Density-matrix conditions for a square pyramid in the attractive Hubbard model

The five sites have one orbital each, and the eight bonds are 1–2–3–4–5, 1–4, 1–5, 2–5 and 3–5. The Hamiltonian is H = −Σ tᵢⱼhᵢⱼ + U Σ nᵢ↑nᵢ↓, where hᵢⱼ = Σσ (c†ᵢσ cⱼσ + h.c.) hops along a bond. The hopping tᵢⱼ is −0.5 on 1–2, 1–4, 2–3 and 3–4, and −1 on the other bonds, with U = −6.

We bound E₀, the lowest energy of this finite lattice model with five electrons and any spin, by minimizing ⟨H⟩ under conditions that every two-electron density matrix obeys. The dual solutions are verified in interval arithmetic.

Bounds are rounded outwards (lower ones down, upper ones up, after a tiny safety margin that can shift even round values). Gaps, gains and their percentages come from the printed numbers, and those marked ≤ are rounded up.

The one-electron levels are −1.562, −1, 0 (twice) and 2.562, so five free electrons leave an open shell, with one in the two orbitals at 0. The best determinant found gives E₀ ≤ −14.510 and a numerical eigenvector of spin 1/2 over 100 determinants gives E₀ ≤ −14.873, a correlation energy of 0.363.

Averaged over spin rotations and the eight permutations of the sites that preserve H, the one- and two-electron density matrices have 44 distinct entries, which fix ⟨H⟩ and are tied by ⟨Σnᵢ⟩ = 5 and ⟨c†c(Σnᵢ − 5)⟩ = 0. Condition D asks for ⟨A†A⟩ ≥ 0 for every combination A of products cc, which gives blocks of 15 singlet and 10 triplet pairs. Alone, it lets all 10 electron pairs take the ground state of two electrons with the one-body terms divided by 4. That energy is at least −6.1007 for a singlet and −0.6404 for a triplet, so E₀ ≥ 10×(−6.1007) = −61.0070. This puts 3.79 electrons in one orbital.

Q does the same for c†c†, and G for c†c less a constant, with 25 charge and 25 spin operators. T1 and T2 ask for ⟨A†A + AA†⟩ ≥ 0 with A made of ccc or of c†cc, in which three-electron terms cancel; T2 has 125 spin-½ and 50 spin-3/2 operators. Symmetry splits the blocks further.

conditions | largest block | seconds | E₀ ≥ | gap/correlation energy
DQ | 6 | 0.05 | −60.001 | 12432%
DG | 7 | 0.06 | −17.066 | 604%
DQG | 7 | 0.08 | −17.032 | 595%
DQG + T1 | 10 | 0.1 | −16.865 | 549%
DQG + T2 terms within a bond | 14 | 0.1 | −16.953 | 573%
DQG + T2 terms on any two sites | 17 | 0.1 | −16.900 | 558%
DQG + T1 + T2 | 32 | 0.3 | −16.822 | 537%
DQG at Sᶻ = ½, without the spin average | 13 | 0.2 | −15.265 | 108%

The optima found violate the missing conditions by these lowest eigenvalues, for A with a unit vector of coefficients over distinct products of spin orbitals.

optimum | Q (singlet, triplet) | G (charge, spin) | T1 (spin ½, 3/2) | T2 (spin ½, 3/2)
D | −1.1, −1.1 | −1.4, −5.7 | −1.2, −1.2 | −5.7, −5.7
DQ | imposed | ≈ 0, −1.5 | −0.50, −0.50 | −1.5, −1.5
DG | −0.085, −0.012 | imposed | −0.11, −0.097 | −0.14, −0.083
DQG | imposed | imposed | −0.098, −0.097 | −0.11, −0.067
DQG + T1 | imposed | imposed | imposed | −0.030, −0.026

A most violated T2 operator at the DQG optimum has 3%, 48% and 49% of its weight on one, two and three sites. Of the 0.210 that T1 and T2 gain together, T1 alone brings 80% and T2 within bonds 38%. Taking one block out of DQG lowers its unrounded bound by 42.968 for G's spin block, 0.031 for Q's singlets, 0.023 for D's singlets, 0.017 for G's charge block and 0.001 for D's triplets, and by under 0.001 for Q's triplets. Some of the uncertified optimal moments compare with the symmetry-averaged trial state's as follows.

moment | DQ | DQG | all five | trial state
⟨n₁⟩ | 1.000 | 0.932 | 0.980 | 0.920
⟨n₅⟩ | 1.000 | 1.272 | 1.081 | 1.320
⟨n₁↑n₁↓⟩ | 2.000 | 0.427 | 0.458 | 0.347
⟨n₅↑n₅↓⟩ | 2.000 | 0.562 | 0.463 | 0.487
⟨h₁₂⟩ | 0.000 | −0.362 | −0.334 | −0.369
⟨h₁₅⟩ | 0.000 | −0.669 | −0.598 | −0.721
⟨S₁·S₂⟩ | 0.000 | −0.013 | −0.009 | −0.004
⟨S₁·S₅⟩ | 0.000 | −0.028 | −0.029 | −0.021
natural occupation 2 | 1.000 | 1.440 | 1.391 | 1.452
natural occupation 3 | 1.000 | 0.787 | 0.903 | 0.757
natural occupation 4 | 1.000 | 0.787 | 0.903 | 0.757

As the electron number N varies, the first three rungs give these lower bounds.

N | best determinant | trial spin | E₀ ≤ | DQ | DG | DQG | last gap/correlation energy
2 | −7.09932 | 0 | −7.25390 | −7.25391 | −7.25391 | −7.25391 | ≤0.01%
3 | −8.237 | 1/2 | −8.709 | −18.994 | −10.489 | −10.489 | 377%
4 | −13.146 | 0 | −13.718 | −36.786 | −13.850 | −13.850 | 23%
5 | −14.510 | 1/2 | −14.873 | −60.001 | −17.066 | −17.032 | 595%
6 | −19.221 | 0 | −19.940 | −42.813 | −20.153 | −20.065 | 17%
7 | −20.705 | 1/2 | −21.135 | −31.298 | −23.125 | −22.875 | 405%